Necessary and sufficient conditions for the well e^(−2r) (1 − e^(−r))³ to bind

In the continuum in three dimensions, H = −∇² − g v(r) (ħ = 1, mass ½), with v(r) = e^(−2r) (1 − e^(−r))³. For angular momenta ℓ = 0, 1, 2, 3, 4, 6 and 10, bound the coupling at which the first bound state appears.

Bounds and their coefficients are rounded outwards (lower bounds down, sufficient couplings up). The table of lower bounds and the errors come from the printed numbers.

With t = ln r and λ = ℓ + ½, a sector binds exactly when some w(t), which stands for √r times the radial function, has ∫(w′² + λ²w²) dt < g∫q w² dt, where q = r²v. Hölder's inequality and the sharp Sobolev inequality on the line then require g^p I(p) ≥ C(2λ)^(2p−1), with I(p) = ∫q^p dt and C = p^p Γ(p)²/((p − 1)^(p−1) Γ(2p)) (Glaser–Martin–Grosse–Thirring). p = 1 is Bargmann's condition.

I(1) = ∫ [r e^(−2r) − 3r e^(−3r) + 3r e^(−4r) − r e^(−5r)] dr = 1/4 − 1/3 + 3/16 − 1/25 = 77/1200 ≈ 0.0641667, so g ≥ 2400λ/77
I(5/4) = ∫ r^(3/2) ((1 − e^(−r))³)^(5/4) e^(−5r/2) dr ≈ 0.0274592, so g ≥ 45.752λ^(6/5)
I(3/2) = ∫ r²((1 − e^(−r))³)^(3/2) e^(−3r) dr ≈ 0.0120053, so g ≥ 48.707λ^(4/3)
I(2) = ∫ [r³e^(−4r) − 6r³e^(−5r) + 15r³e^(−6r) − 20r³e^(−7r) + 15r³e^(−8r) − 6r³e^(−9r) + r³e^(−10r)] dr = 3/128 − 36/625 + 5/72 − 120/2401 + 45/2048 − 4/729 + 3/5000 ≈ 0.00238846, so g ≥ 47.254λ^(3/2)
I(3) = ∫ [r⁵e^(−6r) − 9r⁵e^(−7r) + 36r⁵e^(−8r) − 84r⁵e^(−9r) + 126r⁵e^(−10r) − 126r⁵e^(−11r) + 84r⁵e^(−12r) − 36r⁵e^(−13r) + 9r⁵e^(−14r) − r⁵e^(−15r)] dr ≈ 0.0001031865, so g ≥ 41.168λ^(5/3)
I(4) ≈ 4.73444×10⁻⁶, so g ≥ 36.785λ^(7/4)
I(6) ≈ 1.08648×10⁻⁸, so g ≥ 31.702λ^(11/6)
p → ∞ is Hardy's bound. q peaks at r ≈ 1.61, where dq/dr = −2r(r − 1)e^(−2r) + 3r(3r − 2)e^(−3r) − 6r(2r − 1)e^(−4r) + r(5r − 2)e^(−5r) vanishes, and q ≤ 0.05305 gives g ≥ 18.850λ².

The resulting lower bounds on g are:
ℓ | p = 1 | 5/4 | 3/2 | 2 | 3 | 4 | 6 | ∞
0 | 15.5 | 19.914 | 19.32 | 16.7 | 12.9 | 10.9 | 8.89 | 4.71
1 | 46.7 | 74.4 | 83.6 | 86.81 | 80.9 | 74.7 | 66.6 | 42.4
2 | 77.9 | 137 | 165 | 186.7 | 189.5 | 182.8 | 170 | 117
3 | 109 | 205 | 258 | 309 | 332.15 | 329.4 | 315 | 230
4 | 140 | 278 | 361 | 451 | 504.9 | 511.43 | 499 | 381
6 | 202 | 432 | 590 | 783 | 931 | 973.3 | 980.4 | 796
10 | 327 | 768 | 1119 | 1607 | 2072 | 2252 | 2361 | 2078

Martin's s-wave condition is g² ∫v dr ∫r²v dr ≥ 1. Here ∫v dr = 1/2 − 1 + 3/4 − 1/5 = 1/20 = 0.05 and ∫r²v dr = 1/4 − 2/9 + 3/32 − 2/125 = 3799/36000 ≈ 0.105528, so g ≥ 13.7.

Any trial w gives a sufficient coupling, the left side's integral over the right's. Calogero's has a kink at r = R, and the Sobolev optimizers are smooth.
ℓ = 0: √min(r/R, R/r) with R = 1.5 gives 1/0.045178, or 22.2. √sech(ln(r/1.5)) gives (3π/8)/0.0580354, or 20.30.
ℓ = 1: min(r/R, R/r)^(3/2) with R = 1.6 gives 3/0.026897, or 111.6. sech(3 ln(r/1.5)/2) gives 4/0.0458557, or 87.24.
ℓ = 2: min(r/R, R/r)^(5/2) with R = 1.6 gives 5/0.018604, or 269. sech²(5 ln(r/1.5)/4) gives 8/0.0415366, or 192.7.
ℓ = 3: min(r/R, R/r)^(7/2) with R = 1.6 gives 7/0.014051, or 499. sech²(7 ln(r/1.6)/4) gives (56/5)/0.0335990, or 333.35.
ℓ = 4: min(r/R, R/r)^(9/2) with R = 1.6 gives 9/0.011228, or 802. sech³(3 ln(r/1.6)/2) gives (576/35)/0.0321188, or 512.39.
ℓ = 6: min(r/R, R/r)^(13/2) with R = 1.6 gives 13/0.0079625, or 1633. sech⁵(13 ln(r/1.6)/10) gives (6656/231)/0.0292340, or 985.7.
ℓ = 10: min(r/R, R/r)^(21/2) with R = 1.6 gives 21/0.0050030, or 4198. sech⁸(21 ln(r/1.6)/16) gives (688128/12155)/0.0237799, or 2380.7.

A validated node count gives the true thresholds, and relative errors are measured from the middle of its interval. The table has them for the better upper bound and for the best finite p above. Its last columns share out the latter's loss, unless that is negligible, between the two inequalities, in the true state (uncertified).
ℓ | between | upper bound's error | p | its error | Hölder's share | Sobolev's
0 | 19.9829 and 19.9830 | 1.6% | 5/4 | 0.35% | 72% | 28%
1 | 87.090 and 87.091 | 0.17% | 2 | 0.32% | 78% | 22%
2 | 191.21 and 191.22 | 0.78% | 3 | 0.90% | 62% | 38%
3 | 332.759 and 332.760 | 0.18% | 3 | 0.18% | 65% | 35%
4 | 511.859 and 511.860 | 0.10% | 4 | 0.084% | 71% | 29%
6 | 982.96 and 982.97 | 0.28% | 6 | 0.26% | 56% | 44%
10 | 2377.25 and 2377.26 | 0.14% | 6 | 0.68% | 53% | 47%